LiH₅⁷⁺ as a pentagonal pyramid: a lower bound from the local energy, built term by term

An electron moves around these fixed nuclei, with positions (x, y, z) in bohr:
  1: charge 3 at (0, 0, 0.1)
  2: charge 1 at (1.02, 0, −0.56)
  3: charge 1 at (0.32, 0.97, −0.56)
  4: charge 1 at (−0.83, 0.6, −0.56)
  5: charge 1 at (−0.83, −0.6, −0.56)
  6: charge 1 at (0.32, −0.97, −0.56)
E is the ground-state energy. In atomic units, without the constant repulsion between the nuclei, H = −∇²/2 + V, where V is the sum over the nuclei of −(charge)/(distance from the nucleus). Write Δ for ∇².
A variational calculation with many Gaussians gives E ≈ −8.681 (computed). The task is to prove a lower bound without a basis set.

Terms that are alike share a coefficient, and are written as sums:
  Σ is over all the nuclei
  Σ_A is over nucleus 1
  Σ_B is over nuclei 2, 3, 4, 5 and 6
  Σ_K is over the pairs (1, 2), (1, 3), (1, 4), (1, 5) and (1, 6), 1.2 apart
  Σ_L is over the pairs (2, 3), (2, 6), (3, 4), (4, 5) and (5, 6), 1.2 apart
  Σ_T is over the triples (1, 2, 3), (1, 2, 6), (1, 3, 4), (1, 4, 5) and (1, 5, 6)
Inside a sum, a, b and d are the electron's distances from the first, second and third nucleus. So |∇a| = 1 and Δa = 2/a, and c = ∇a·∇b is the cosine of the angle between the directions to the two nuclei. Also r² = x² + y² + z².

The local energy of φ = exp(−S) is
  W = Hφ/φ = V + ΔS/2 − |∇S|²/2.
For any state ψ, integration by parts gives ⟨ψ|H − W|ψ⟩ = ∫|∇ψ − ψ∇φ/φ|²/2 ≥ 0, so E ≥ inf W (Barta's inequality). Here S must be finite inside the region. It may have cusps, but no kink across a surface, which would add a delta function to W. W is concave in the coefficients of S, so optimizing them is a convex problem with one constraint for each configuration, and only a few constraints are active. Adding a multiple of f to S changes W at the rate Δf/2 − ∇S·∇f. It can raise the best bound by at most its coefficient times the sum of these rates, weighted by the active constraints' Lagrange multipliers. Limits are for ε → 0⁺. Where W diverges, the constraint is that its leading coefficient is not negative, and the rates are those of that coefficient. The rates use the printed coefficients. Multipliers and optimized values are only computed. The multipliers add up to 1, apart from those where W diverges, and negligible ones are left out. “Proved” means that W ≥ the bound was verified for all configurations by interval arithmetic on boxes, with 1/r as a coordinate far away, and with each pole bounded through its coefficient. Proved bounds are rounded down, and the gaps and their percentages come from the bounds and E as printed.

Start with S = α Σ_A(a) + β Σ_B(a), a product of orbitals on all the nuclei. W's poles at the nuclei must not be negative, so α ≥ 3 and β ≥ 1. But far away all the ∇a are parallel, so |∇S|² tends to at least 64, and the best bound is only −32. S needs each cusp only near its own nucleus.

Each new term comes from a scan of simple ones, with additive constants sized from the variational calculation. Every candidate in turn is added, with all the coefficients roughly optimized, and one is picked by how close its bound comes to the computed E, with a penalty for a long formula. The other candidates shown are sampled afterwards, favouring those that gain, but leaving out any that beat it or nearly tie. Pairs of the candidates shown are tried too, though some may be skipped. A pair is kept only if it looks clearly better than those tried that include the term picked and have no tiny coefficient. The search also tries dropping a term that it added earlier. These tries are reported only when they are adopted.

Round 1. About 160 candidates are tried for a term γf, including these:
  f = ln(30 Σ_A(exp(−1.5a)) + Σ_B(exp(−1.5a))).
  f = Σ_K((a − b)²/(a + b)²), Δf = Σ_K(4(a − b)/(a(a + b)²) − 4(a − b)/(b(a + b)²) + 4(1 − c)/(a + b)² − 4(a − b)²/(a(a + b)³) − 4(a − b)²/(b(a + b)³) + 12(1 + c)(a − b)²/(a + b)⁴).
  f = ln(Σ(exp(−4a))), for which, with m for the sum, ∇m = Σ((−4 exp(−4a))∇a), Δm = Σ((16 − 8/a) exp(−4a)) and Δf = Δm/m − |∇m|²/m².
  f = ln(Σ(1/(2 + a)⁴)), for which, with m for the sum, ∇m = Σ((−4/(2 + a)⁵)∇a), Δm = Σ(20/(2 + a)⁶ − 8/(a(2 + a)⁵)) and Δf = Δm/m − |∇m|²/m².
  f = z²/(0.05 + r²)², Δf = 2/(0.05 + r²)² − 28z²/(0.05 + r²)³ + 24r²z²/(0.05 + r²)⁴.
  f = Σ_L((a − b)²), Δf = Σ_L(12 − 4a/b − 4b/a − 4c).
  f = Σ_L(ln(0.5 + ab)), Δf = Σ_L(2a/(b(0.5 + ab)) + 2b/(a(0.5 + ab)) + 2c/(0.5 + ab) − a²/(0.5 + ab)² − b²/(0.5 + ab)² − 2abc/(0.5 + ab)²).
With all the coefficients optimized again:
  f | best γ | bound
  ln(30 Σ_A(exp(−1.5a)) + Σ_B(exp(−1.5a))) | −3.9 | −8.90
  Σ_K((a − b)²/(a + b)²) | −0.27 | −11.38
  ln(Σ(exp(−4a))) | −0.22 | −9.27
  ln(Σ(1/(2 + a)⁴)) | −0.97 | −9.29
  z²/(0.05 + r²)² | no gain (meaning under about 1% of what is left to gain)
  Σ_L((a − b)²) | −0.19 | −10.36
  Σ_L(ln(0.5 + ab)) | 0.50 | −10.26
Keep ln(30 Σ_A(exp(−1.5a)) + Σ_B(exp(−1.5a))), so that S = α Σ_A(a) + β Σ_B(a) + γ ln(30 Σ_A(exp(−1.5a)) + Σ_B(exp(−1.5a))).
With γ = −4, β = 0.06 and α = −2.8, E ≥ −8.91 is proved, which leaves a gap of 0.23 to the computed E.
At the optimum, the active constraints are:
  (1) (0.01, 0, −0.61), 0.71 from nucleus 1: multiplier 0.62
  (2) (0, 0, 0.288), 0.19 from nucleus 1: multiplier 0.38

Round 2. About 160 candidates are tried for a term δf, including these:
  f = z/(0.5 + r²)², Δf = 24r²z/(0.5 + r²)⁴ − 20z/(0.5 + r²)³.
  f = ln(0.7 Σ_A(exp(−6a)) + Σ_B(exp(−6a))).
  f = Σ_K(ln(a + b)), Δf = Σ_K(2/(a(a + b)) + 2/(b(a + b)) − 2(1 + c)/(a + b)²).
  f = Σ_K((a − b)²/(a + b)²).
  f = Σ_L(ab/(a + b)), Δf = Σ_L(2a/(b(a + b)) + 2b/(a(a + b)) + 2c/(a + b) − 2a(2 + c)/(a + b)² − 2b(2 + c)/(a + b)² + 4ab(1 + c)/(a + b)³).
  f = Σ_K(ln(0.5 + (a − b)²)), Δf = Σ_K(4(a − b)/(a(0.5 + (a − b)²)) − 4(a − b)/(b(0.5 + (a − b)²)) + 4(1 − c)/(0.5 + (a − b)²) + 8(a − b)²(c − 1)/(0.5 + (a − b)²)²).
  f = ln(Σ(exp(−2.5a))), for which, with m for the sum, ∇m = Σ((−2.5 exp(−2.5a))∇a), Δm = Σ((6.25 − 5/a) exp(−2.5a)) and Δf = Δm/m − |∇m|²/m².
With all the coefficients optimized again:
  f | rates at (1), (2) | weighted sum | best δ | bound
  z/(0.5 + r²)² | 2.0, −16 | −4.8 | −0.017 | −8.841
  ln(0.7 Σ_A(exp(−6a)) + Σ_B(exp(−6a))) | 14, −12 | 4.1 | 0.0086 | −8.885
  Σ_K(ln(a + b)) | −3.0, −1.5 | −2.4 | −0.061 | −8.788
  Σ_K((a − b)²/(a + b)²) | 5.8, −5.3 | 1.6 | 0.0055 | −8.902
  Σ_L(ab/(a + b)) | 1.3, −3.8 | −0.64 | −0.11 | −8.849
  Σ_K(ln(0.5 + (a − b)²)) | 22, −22 | 5.3 | 0.018 | −8.856
  ln(Σ(exp(−2.5a))) | 2.3, −2.6 | 0.44 | 0.073 | −8.890
Keep Σ_K(ln(a + b)), so that S = α Σ_A(a) + β Σ_B(a) + γ ln(30 Σ_A(exp(−1.5a)) + Σ_B(exp(−1.5a))) + δ Σ_K(ln(a + b)).
With δ = −0.06, γ = −5, β = 0.094 and α = −4.05, E ≥ −8.799 is proved, which leaves a gap of 0.12.
At the optimum, the active constraints are:
  (1) (0.01, 0, −0.59), 0.69 from nucleus 1: multiplier 0.68
  (2) (0.01, 0, 0.57), 0.47 from nucleus 1: multiplier 0.32
  (3) (ε, 0, 0.1), on nucleus 1: εW → α − 1.46γ + 4.11δ − 3 (to three digits), multiplier 1.2

Round 3. About 160 candidates are tried for a term ηf, including these:
  f = 1/Σ(1/(0.2 + a)), for which, with m for the sum, ∇m = Σ((−1/(0.2 + a)²)∇a), Δm = Σ(2/(0.2 + a)³ − 2/(a(0.2 + a)²)) and Δf = 2|∇m|²/m³ − Δm/m².
  f = Σ_B(1/(0.2 + a²)), Δf = Σ_B(8a²/(0.2 + a²)³ − 6/(0.2 + a²)²).
  f = Σ_L(ln(a² + b²)), Δf = Σ_L(12/(a² + b²) − 4a²/(a² + b²)² − 4b²/(a² + b²)² − 8abc/(a² + b²)²).
  f = Σ_T(1/(a + b + d)).
  f = Σ_K((a − b)³), Δf = Σ_K(−6a²/b + 30a + 6b²/a − 30b − 12ac + 12bc).
  f = ln(Σ(exp(−2.5a))).
With all the coefficients optimized again:
  f | rates at (1), (2), (3) | weighted sum | best η | bound
  1/Σ(1/(0.2 + a)) | −0.083, −0.40, 0.34 | 0.22 | 0.38 | −8.723
  Σ_B(1/(0.2 + a²)) | 1.7, 6.7, 0 | 3.3 | 0.0046 | −8.775
  Σ_L(ln(a² + b²)) | 7.3, −14, 0 | 0.48 | 0.022 | −8.779
  Σ_T(1/(a + b + d)) | 0.49, 2.9, −0.84 | 0.25 | 0.050 | −8.778
  Σ_K((a − b)³) | −13, 1.4, 22 | 18 | 0.0043 | −8.718
  ln(Σ(exp(−2.5a))) | 2.1, 4.2, −2.0 | 0.37 | 0.033 | −8.779
Keep Σ_K((a − b)³), so that S = α Σ_A(a) + β Σ_B(a) + γ ln(30 Σ_A(exp(−1.5a)) + Σ_B(exp(−1.5a))) + δ Σ_K(ln(a + b)) + η Σ_K((a − b)³).
With η = 0.0043, δ = −0.067, γ = −4.16, β = 0.1132 and α = −2.895, E ≥ −8.719 is proved, which leaves a gap of 0.038.
At the optimum, the active constraints are:
  (1) (0.3, 0, −0.34), 0.53 from nucleus 1: multiplier 0.48
  (2) (0, 0, 0.51), 0.41 from nucleus 1: multiplier 0.39
  (3) (0.001, 0, 0.025), 0.075 from nucleus 1: multiplier 0.08
  (4) (1.19, 0, −0.39), 0.24 from nucleus 2: multiplier 0.05

Round 4. About 150 candidates are tried for a term ζf, including these:
  f = z²/√(0.2 + r²), Δf = −7z²/((0.2 + r²)√(0.2 + r²)) + 3r²z²/((0.2 + r²)²√(0.2 + r²)) + 2/√(0.2 + r²).
  f = Σ_B(ln(0.2 + a²)), Δf = Σ_B(6/(0.2 + a²) − 4a²/(0.2 + a²)²).
  f = z²/(0.5 + r²)², Δf = 2/(0.5 + r²)² − 28z²/(0.5 + r²)³ + 24r²z²/(0.5 + r²)⁴.
  f = ln(Σ(exp(−6a))), for which, with m for the sum, ∇m = Σ((−6 exp(−6a))∇a), Δm = Σ((36 − 12/a) exp(−6a)) and Δf = Δm/m − |∇m|²/m².
  f = Σ_L(ln(a² + b²)).
  f = Σ_L(ln(0.5 + ab)).
One more from the sample is left out, because its weighted sum of rates is unreliable.
With all the coefficients optimized again:
  f | rates at (1), (2), (3), (4) | weighted sum | best ζ | bound
  z²/√(0.2 + r²) | −1.3, −4.4, 2.5, 0.80 | −2.1 | −0.0092 | −8.707
  Σ_B(ln(0.2 + a²)) | 8.48, −12.8, 14.1, −3.09 | 0.052 | no gain
  z²/(0.5 + r²)² | −2.7, −6.0, 4.5, 0.39 | −3.3 | −0.0061 | −8.706
  ln(Σ(exp(−6a))) | 11, 6.0, −63, −12 | 2.0 | 0.0011 | −8.716
  Σ_L(ln(a² + b²)) | 10.6, −13.6, 17.1, −10.4 | 0.63 | 0.013 | −8.712
  Σ_L(ln(0.5 + ab)) | 6.94, −11.1, 12.2, −2.29 | −0.14 | no gain
Keep z²/(0.5 + r²)², so that S = α Σ_A(a) + β Σ_B(a) + γ ln(30 Σ_A(exp(−1.5a)) + Σ_B(exp(−1.5a))) + δ Σ_K(ln(a + b)) + η Σ_K((a − b)³) + ζz²/(0.5 + r²)².
With ζ = −0.006, η = 0.004, δ = −0.062, γ = −4.17, β = 0.1118 and α = −2.9248, E ≥ −8.707 is proved, which leaves a gap of 0.026.
At the optimum, the active constraints are:
  (1) (0.45, 0, −0.13), 0.51 from nucleus 1: multiplier 0.42
  (2) (0.32, 0, 0.04), 0.33 from nucleus 1: multiplier 0.28
  (3) (0.01, 0, 0.52), 0.42 from nucleus 1: multiplier 0.23
  (4) (1.19, 0, −0.38), 0.25 from nucleus 2: multiplier 0.05
  (5) (0, 0, 0.07), 0.030 from nucleus 1: multiplier 0.02

Round 5. About 150 candidates are tried for a term κf, including these:
  f = ln(0.2 Σ_A(exp(−1.5a)) + Σ_B(exp(−1.5a))).
  f = Σ_A(√(0.5 + a²)), Δf = Σ_A(3/√(0.5 + a²) − a²/((0.5 + a²)√(0.5 + a²))).
  f = Σ_L(ln(a² + b²)).
  f = Σ_K(1/(a² + b²)), Δf = Σ_K(−12/(a² + b²)² + 8a²/(a² + b²)³ + 8b²/(a² + b²)³ + 16abc/(a² + b²)³).
  f = Σ_L((a − b)⁴), Δf = Σ_L(8(a − b)³/a − 8(a − b)³/b + 24(1 − c)(a − b)²).
  f = Σ_K(ln(0.5 + (a − b)²)).
One more from the sample is left out, because its weighted sum of rates is unreliable.
With all the coefficients optimized again:
  f | rates at (1), (2), (3), (4), (5) | weighted sum | best κ | bound
  ln(0.2 Σ_A(exp(−1.5a)) + Σ_B(exp(−1.5a))) | −1.1, −0.48, 3.0, −0.76, −10 | −0.14 | −0.026 | −8.7039
  Σ_A(√(0.5 + a²)) | −0.033, 0.60, −0.079, −1.7, 2.0 | 0.091 | 0.060 | −8.7014
  Σ_L(ln(a² + b²)) | 5.60, 2.99, −13.7, −10.4, 17.3 | −0.14 | −0.0030 | −8.7057
  Σ_K(1/(a² + b²)) | −8.4, −4.6, 8.6, 5.7, −13 | −2.8 | −0.0024 | −8.7022
  Σ_L((a − b)⁴) | 1.92, 0.906, 0.000982, −21.8, 0.0000834 | −0.030 | no gain
  Σ_K(ln(0.5 + (a − b)²)) | 14, 2.4, −5.7, −3.0, −180 | 1.5 | 0.0017 | −8.7045
Keep Σ_A(√(0.5 + a²)), so that S = α Σ_A(a) + β Σ_B(a) + γ ln(30 Σ_A(exp(−1.5a)) + Σ_B(exp(−1.5a))) + δ Σ_K(ln(a + b)) + η Σ_K((a − b)³) + ζz²/(0.5 + r²)² + κ Σ_A(√(0.5 + a²)).
With κ = 0.06, ζ = −0.006, η = 0.0048, δ = −0.05, γ = −4.21, β = 0.1052 and α = −3.0499, E ≥ −8.702 is proved, which leaves a gap of 0.021.

So far, S = −3.0499 Σ_A(a) + 0.1052 Σ_B(a) − 4.21 ln(30 Σ_A(exp(−1.5a)) + Σ_B(exp(−1.5a))) − 0.05 Σ_K(ln(a + b)) + 0.0048 Σ_K((a − b)³) − 0.006z²/(0.5 + r²)² + 0.06 Σ_A(√(0.5 + a²))
gives E ≥ −8.702. The gap is 0.24% of the binding energy, −E.

The search went further. Those steps are left out, as each gained little or was not proved, but they did lead to a better bound. The best one proved is E ≥ −8.6993, which leaves a gap of 0.018, and comes from
  S = −3.172 Σ_A(a) + 0.097 Σ_B(a) − 4.3 ln(30 Σ_A(exp(−1.5a)) + Σ_B(exp(−1.5a))) − 0.047 Σ_K(ln(a + b)) + 0.0047 Σ_K((a − b)³) − 0.006z²/(0.5 + r²)² + 0.08 Σ_A(√(0.5 + a²)) + 0.003 Σ_K(ln(0.5 + (a − b)²)).